Stability against breakup of t d p̄ p̄ π⁻

Five point charges move in continuous three-dimensional space, with H = Σ pᵢ²/2mᵢ + Σᵢ<ⱼ qᵢqⱼ/rᵢⱼ and ħ = 1. Particles 1 to 5 are t, d, p̄, p̄, π⁻, with charges +1, +1, −1, −1, −1 and masses 26.58, 17.75, 8.88, 8.88, 1.321 in muon masses, so that energies are in muonic hartree. Only Coulomb forces act, and nothing decays. E is the bottom of the spectrum, at zero total momentum, with identical particles symmetric in space. Labels such as 13 name groups of particles. Is there a bound state, and by how much?

All bounds are rounded outwards (lower ones down, upper ones up). Percentages come from the printed numbers and, except the first trial function's, are rounded down.

By the HVZ theorem the continuum starts at the lowest breakup into two fragments. A trial energy proves binding only against lower bounds on those. A fragment with no attraction counts as 0, and a pair with attraction −g/r and ν = 1/mᵢ + 1/mⱼ has −g²/(2ν). Triples are bounded below by a verified local energy (Barta) or by their pairs, and quadruples by a splitting into triples or by H₂'s clamped-nuclei curve. Upper bounds come from Gaussians or from their own breakups. Rounded outwards:
13 (t p̄), 14: g = 1, ν = 1/26.58 + 1/8.88, energy [−3.32813, −3.32812]
15 (t π⁻): g = 1, ν = 1/26.58 + 1/1.321, energy [−0.62923, −0.62922]
23 (d p̄), 24: g = 1, ν = 1/17.75 + 1/8.88, energy [−2.95945, −2.95944]
25 (d π⁻): g = 1, ν = 1/17.75 + 1/1.321, energy [−0.61475, −0.61474]
123 (t d p̄), 124: [−3.40692, −3.38465], at least 1.6% below its pair 13
125 (t d π⁻): [−0.69787, −0.69627], at least 10% below its pair 15
134 (t p̄ p̄): [−3.50088, −3.48020], at least 4.5% below its pair 13
135 (t p̄ π⁻), 145: [−3.33408, −3.32812], not shown to be below its pair 13
234 (d p̄ p̄): [−3.11460, −3.09294], at least 4.5% below its pair 23
235 (d p̄ π⁻), 245: [−2.96468, −2.95944], not shown to be below its pair 23
1234 (t d p̄ p̄): [−7.24169, −6.54163]
1235 (t d p̄ π⁻), 1245: [−4.43200, −4.01108]
1345 (t p̄ p̄ π⁻): [−3.78253, −3.48020]
2345 (d p̄ p̄ π⁻): [−3.35371, −3.09294]

The breakups, up to symmetry, are:
fragments | their charges | energy
1234 + 5 | 0, −1 | [−7.24169, −6.54163]
235 + 14 | −1, 0 | [−6.29281, −6.28756]
135 + 24 | −1, 0 | [−6.29353, −6.28756]
134 + 25 | −1, 0 | [−4.11563, −4.09494]
1235 + 4 | 0, −1 | [−4.43200, −4.01108]
234 + 15 | −1, 0 | [−3.74383, −3.72216]
1345 + 2 | −2, +1 | [−3.78253, −3.48020]
123 + 45 | +1, −2 | [−3.40692, −3.38465]
2345 + 1 | −2, +1 | [−3.35371, −3.09294]
125 + 34 | +1, −2 | [−0.69787, −0.69627]
345 + 12 | −3, +2 | 0
The lowest is 1234 + 5.

A first trial function is exp(−Σ aᵢⱼrᵢⱼ²), with a₁₃ = a₁₄ = 5.5, a₁₅ = 0.0030, a₂₃ = a₂₄ = 4.1, a₂₅ = 0.0029 and the rest zero. Its kinetic energy is (3/2)Σaν ≈ (3/2)(2 × 5.5 × 0.1502 + 0.0030 × 0.7946 + 2 × 4.1 × 0.1690 + 0.0029 × 0.8133) ≈ 4.56. Each ⟨1/r⟩ is √(8/(πΩ)), where Ω is the pair's resistance in a network of conductances aᵢⱼ: Ω₁₂ = 0.2128, Ω₁₃ = Ω₁₄ = 0.1430, Ω₁₅ = 169.5, Ω₂₃ = Ω₂₄ = 0.1740, Ω₂₅ = 169.5, Ω₃₄ = 0.2083, Ω₃₅ = Ω₄₅ = 169.6. The potential energy is 3.459 − 2 × 4.220 − 0.1226 − 2 × 3.826 − 0.1226 + 3.496 + 2 × 0.1225 ≈ −9.14. The total, about −4.58, is 37% short of −7.24169.

Sums of such Gaussians, symmetrized and with every aᵢⱼ locally optimized as a random search adds terms, under a growing cap on their widths (and, below 50 terms, for 8% weaker repulsions, as a first search without this stayed above the lowest breakup), give in ball arithmetic the upper bounds U. Margins are relative, and rounded down.
Gaussians | U | margin below −7.24169 | below −6.54163 (no proof) | seconds
1 | −5.268 | −27.3% | −19.5% | 0.08
4 | −6.163 | −14.9% | −5.79% | 0.4
12 | −6.446 | −11.0% | −1.47% | 1.5
35 | −6.51187 | −10.1% | −0.455% | 3.9
100 | −6.54149 | −9.67% | −0.00215% | 10
300 | −6.54206 | −9.67% | 0.00657% | 47

The best U is 4.3×10⁻⁴ below the fragments' own upper bound, but two upper bounds prove nothing. Binding stays unproved until 1234 + 5 can be shown to lie above −6.54206. A separate splitting of H into triples gives E ≥ −8.139, so the binding energy is at most 1.60.

In the last trial state (⟨1/r⟩ is rounded so as to raise the energy, and ⟨r⟩ is uncertified):
pairs | qᵢqⱼ | ⟨1/r⟩ | ⟨r⟩ | ⟨r⟩ of the pair alone
12 | +1 | 2.9832 | 0.429 | –
13, 14 | −1 | 4.9495 | 0.329 | 0.225
15 | −1 | 0.012074 | 105 | 1.19
23, 24 | −1 | 4.5091 | 0.350 | 0.253
25 | −1 | 0.012074 | 105 | 1.22
34 | +1 | 2.8498 | 0.464 | –
35, 45 | +1 | 0.012075 | 105 | –